A band-filling lower bound for the Hubbard model on the square lattice with diagonal bonds at n = 1/2

Spin-½ electrons move on an infinite two-dimensional lattice. The bond vectors, in the lattice basis, are of two types:
  α (sides): (1,0), (0,1), with t = 1
  β (diagonals): (1,1), (1,−1), with t = −0.5
Each site has eight bonds.

  H = −Σ_bonds t T_ij + Σ_sites U d_i,

with T_ij = Σ_σ (c†_iσ c_jσ + h.c.), n_i = n_i↑ + n_i↓ and d_i = n_i↑ n_i↓. Here U = 8. There are n = 1/2 electrons per site, and e is the ground-state energy per site. How well does Pauli's principle for the Hubbard operators bound e?

Bounds are rounded outwards (lower ones down, upper ones up), and a tiny safety margin can shift even round values. Gaps and percentages come from the printed numbers.

All sites are equivalent, so a ground state averaged over lattice symmetries and spin rotations has ⟨n_iσ⟩ = 1/4. Split c_σ into ξ_σ = c_σ(1 − n_−σ) and η_σ = c_σ n_−σ. Their mean anticommutators are 3/4 and 1/4, with no cross term. On a site Σ_σ η†η = 2d and ξ†η = 0, so for any μ and λ, H − μN is a quadratic form in (ξ, η). Each level ε of the hopping matrix gives it the block [[ε − μ, ε − λ], [ε − λ, ε − μ + 4]]. Since 0 ≤ A†A ≤ {A, A†} for any sum A of these operators, the matching block of occupations lies between 0 and diag(3/4, 1/4). Its least energy f is the sum of the negative eigenvalues of that diagonal matrix times the form's block. They solve E² − τE + D = 0, with τ the product's trace and D its determinant. With both spins,
  e ≥ 0.5μ + 2 avg f(ε),
where avg is the mean over the levels.

The band is ε = −2 cos k₁ − 2 cos k₂ + cos(k₁ + k₂) + cos(k₁ − k₂). Let w sum the products of t over the walks of j steps from the origin to each site. By j:
    1: 1 on (−1,0), (0,−1), (0,1), (1,0); −0.5 on (−1,−1), (−1,1), (1,−1), (1,1). Σw² = 5.
    2: 5 on (0,0); 2 on 4 sites; −2 on 4 sites; 1.5 on 4 sites; −1 on 8 sites; 0.25 on 4 sites. Σw² = 74.25.
    3: 13.5 on 4 sites; −12 on (0,0); −10.125 on 4 sites; −6 on 4 sites; 5.25 on 8 sites; −3 on 4 sites; 2.5 on 4 sites; −1.875 on 8 sites; 0.75 on 8 sites; −0.125 on 4 sites. Σw² = 1741.25.
    4: 74.25 on (0,0); −57 on 4 sites; 51 on 4 sites; 38.5 on 4 sites; −32 on 8 sites; 19 on 4 sites; −15 on 4 sites; 13 on 8 sites; −8 on 8 sites; 4.375 on 4 sites; −3.5 on 8 sites; 3 on 4 sites; 1.75 on 8 sites; −0.5 on 8 sites; 0.0625 on 4 sites. Σw² ≈ 47479.
The moment M_j = avg ε^j is (−1)^j w at the start, and M_2j = Σw². These and longer walks give M_1 = 0, M_2 = 5, M_3 = 12, M_4 = 74.25, M_5 = 330, M_6 = 1741.25, M_7 = 8925 and M_8 ≈ 47479. Numbers marked ≈ are rounded from exact fractions, which the later steps use.

A site's |t| add up to 6, so x = ε/6 lies in [−1, 1], and any polynomial p(x) ≤ f there gives a bound. It suffices that p ≤ 0, p ≤ τ and p² − τp + D ≥ 0, which exact root isolation confirms. The mean of x^j is M_j/6^j, shown rounded where it is long.
  μ = −0.8, λ = −2.3: τ = ε + 1.8, D = 0.1875ε − 0.271875, p = −2.949x² + 1.599x − 0.218, and −0.4 + 2(−0.218 − 2.949 × 5/36) gives e ≥ −1.6552.
  μ = −1.4, λ = −2.1: τ = ε + 2.4, D = 0.4875ε + 0.590625, p = −4.506x⁴ + 6.29x³ − 1.97x² − 0.157x − 0.003, and −0.7 + 2(−0.003 − 1.97 × 5/36 + 6.29 × 1/18 − 4.506 × 11/192) gives e ≥ −1.0707.
  μ = −1.5, λ = −2: τ = ε + 2.5, D = 0.5625ε + 0.796875, p = −9.346x⁶ + 21.638x⁵ − 16.492x⁴ + 3.932x³ + 0.344x² − 0.14x − 0.012, and −0.75 + 2(−0.012 + 0.344 × 5/36 + 3.932 × 1/18 − 16.492 × 11/192 + 21.638 × 55/1296 − 9.346 × 0.037321) gives e ≥ −0.9924.
For the last, with each entry rounded from its exact value:
ε | τ | D | roots | f | p
−6 | −3.500 | −2.578 | −4.125, 0.625 | −4.125 | −50.936
−4.5 | −2.000 | −1.734 | −2.654, 0.654 | −2.654 | −13.389
−3 | −0.500 | −0.891 | −1.226, 0.726 | −1.226 | −2.200
−1.5 | 1.000 | −0.047 | −0.045, 1.045 | −0.045 | −0.105
0 | 2.500 | 0.797 | 0.375, 2.125 | 0 | −0.012
1.5 | 4.000 | 1.641 | 0.464, 3.536 | 0 | −0.010
3 | 5.500 | 2.484 | 0.497, 5.003 | 0 | −0.005
4.5 | 7.000 | 3.328 | 0.513, 6.487 | 0 | −0.011
6 | 8.500 | 4.172 | 0.523, 7.977 | 0 | −0.076

Upper bounds come from trial states. Uncorrelated sites, filled at random so as to minimize just the on-site terms, have energy 0. A Hartree–Fock state (local spins up to 0.25, a net spin of 0.25 per site) gives e ≤ −0.8601. Separate strips holding 3/4 of the bonds, in matrix-product states of bond dimension 50, give e ≤ −0.7572. A gap is the distance from a lower bound to −0.8601, relative to the energy 0.8601 gained over the uncorrelated sites.

Higher degrees use longer walks:
highest degree allowed | μ | λ | lower bound | gap | seconds
2 | −0.8 | −2.3 | −1.6552 | 92% | 0.2
4 | −1.4 | −2.1 | −1.0707 | 24% | 0.2
6 | −1.5 | −2 | −0.9924 | 15% | 0.3
8 | −1.62 | −1.96 | −0.9716 | 13% | 0.3
12 | −1.71 | −1.93 | −0.9645 | 12% | 0.5
16 | −1.75 | −1.93 | −0.9639 | 12% | 1
24 | −1.67 | −1.92 | −0.9612 | 12% | 1

Bounding the two parts of H separately gives −0.9833 for the free band (at degree 24) and 0 for the on-site term, a gap of 14%. The table's last row closes 18% of that. With λ = μ, so that no multiple of ξ†η = 0 is added to H − μ Σ c†c, degree 24 gives −0.9665 in place of −0.9612.

Anderson's bound instead spreads one cell of H − μN over equivalent terms of an operator h on the sites 00 01 02 10 11 12, numbered from 1, and takes its lowest level over all particle numbers. Sites are named by position, so 10 is the site at (1,0). The best weights, at μ = −2, round to
  h = −(T_12 + T_23 + T_45 + T_56)/4 − 0.5(T_14 + T_36)/2 − 0.5 T_25 + (T_15 + T_24 + T_26 + T_35)/4 + 5.33(d_1 + d_3 + d_4 + d_6)/4 + 2.67(d_2 + d_5)/2 + (n_1 + n_3 + n_4 + n_6)/4 + (n_2 + n_5)/2.
With 0, 1, 2, … electrons the lowest levels are about 0.000, 0.000, 0.000, 0.000, 0.000, 0.38, 0.99, 2.12, 3.24, 4.81, 6.57, 9.17, 12.00. The proved minimum gives e ≥ −0.0001 − 2 × 0.5 = −1.0001.
Below, n varies, and new upper bounds are from mean-field states.
n | separate parts | degree 24 | cluster | upper bound
1/4 | −0.5061 | −0.5034 | −0.5001 | −0.4885
1/2 | −0.9833 | −0.9612 | −1.0001 | −0.8601
3/4 | −1.4151 | −1.1977 | −1.2753 | −0.8533
1 | −1.7325 | −0.8290 | −0.8535 | −0.4658
The cluster beats the degree-24 bound at n = 1/4.

Result: −0.9612 ≤ e ≤ −0.8601, a gap of 12%. The lower bound comes from band filling at degree 24, by a separate certificate that is not shown.